Relaxation rate of a birth–death process with stimulated and spontaneous emission

A count n = 0, 1, 2, … rises by one at rate b(n) = (n + 1) (stimulated and spontaneous emission) and falls by one at rate d(n) = 0.1n(n − 1) + 2 min(n, 1) (pairwise competition + service). Bound the generator's gap Δ, with no cut-off on n.

Bounds are rounded outwards (lower ones down, upper ones up), and the constant B in Hardy's inequality is rounded up. Percentages come from the printed bounds.

For any observable f, the differences f(n+1) − f(n) decay under a tridiagonal matrix whose row n is −d(n), a(n) = b(n) + d(n+1), −b(n+1). Constants drop out, so its lowest level is Δ. A positive trial vector with successive ratios v(n) gives Chen's Barta-type bound Δ ≥ inf κ(n), κ = a(n) − d(n)/v(n−1) − b(n+1)v(n).
With v = 1, κ = 0.2n − 1 for n ≥ 1, and runs 1, −0.8, −0.6, −0.4, −0.2, 0, …. Its least value is at n = 1, and gives no bound.

From π(n+1)/π(n) = b(n)/d(n+1), the equilibrium π runs 0.081, 0.040, 0.037, 0.042, 0.053, 0.066, 0.079, 0.090, 0.094, 0.092, 0.084, 0.071, 0.056, 0.041, 0.029, 0.019, 0.012, 0.0067, 0.0037, …, with median 8 and peaks at 0 and 8. Hardy's inequality gives Δ ≥ 1/(4B), where B is the largest product of a tail's probability and the resistance Σ1/(πb) between it and the median. From the unrounded π, the largest on each side are 0.121 × 36.9 for n ≤ 1 and 0.241 × 3.35 for n ≥ 11. So Δ ≥ 1/(4 × 4.47) ≥ 0.0559.

To force κ ≥ x, take p(n) = b(n+1)v(n) from the pivots p(n) = a(n) − x − b(n)d(n)/p(n−1):
n | b | d | a | p at x = 0.206, rounded down | at 0.207, up
0 | 1 | 0 | 3 | 2.794 | 2.793
1 | 2 | 2 | 4.2 | 2.5623 | 2.5609
2 | 3 | 2.2 | 5.6 | 2.8181 | 2.8158
3 | 4 | 2.6 | 7.2 | 3.3035 | 3.2996
4 | 5 | 3.2 | 9 | 3.9506 | 3.944
5 | 6 | 4 | 11 | 4.7189 | 4.7079
6 | 7 | 5 | 13.2 | 5.577 | 5.5587
7 | 8 | 6.2 | 15.6 | 6.5003 | 6.4701
8 | 9 | 7.6 | 18.2 | 7.4714 | 7.4213
9 | 10 | 9.2 | 21 | 8.4803 | 8.3963
10 | 11 | 11 | 24 | 9.5256 | 9.3819
11 | 12 | 13 | 27.2 | 10.617 | 10.366
12 | 13 | 15.2 | 30.6 | 11.782 | 11.331
13 | 14 | 17.6 | 34.2 | 13.08 | 12.248
14 | 15 | 20.2 | 38 | 14.628 | 13.055
15 | 16 | 23 | 42 | 16.636 | 13.605
16 | 17 | 26 | 46.2 | 19.425 | 13.505
17 | 18 | 29.2 | 50.6 | – | 11.475
18 | 19 | 32.6 | 55.2 | – | 1.0148
19 | 20 | 36.2 | 60 | – | −653.64
As p(16) ≥ b(17), continue with v = 1. Then κ(17 + j) − 0.206 ≥ 0.2j + 2.194 ≥ 0, so Δ ≥ 0.206. The pivot −653.64 shows that a finite block has a level at or below 0.207, so Δ ≤ 0.207.

The same two tests, with x optimized:
pivots kept | tail v | Δ ≥ | Δ ≤ | width over the best upper bound | seconds
4 | 1 | none | 0.603 | – | 0.02
7 | 1 | none | 0.308 | – | 0.03
11 | 1 | 0.174 | 0.227 | 26% | 0.03
14 | 1 | 0.2029 | 0.2118 | 4.3% | 0.02
18 | 1 | 0.20657 | 0.20720 | 0.30% | 0.03
21 | 1 | 0.206727 | 0.206787 | 0.029% | 0.03
25 | 1 | 0.206738 | 0.206741 | 0.0015% | 0.03

So 0.206738 ≤ Δ ≤ 0.206741, a width of 0.0015% of the upper bound. Hardy reaches 27% of that bound. The test function n has ⟨b⟩/Var n ≈ 8.42/18.2, about 2.24 times that bound (uncertified).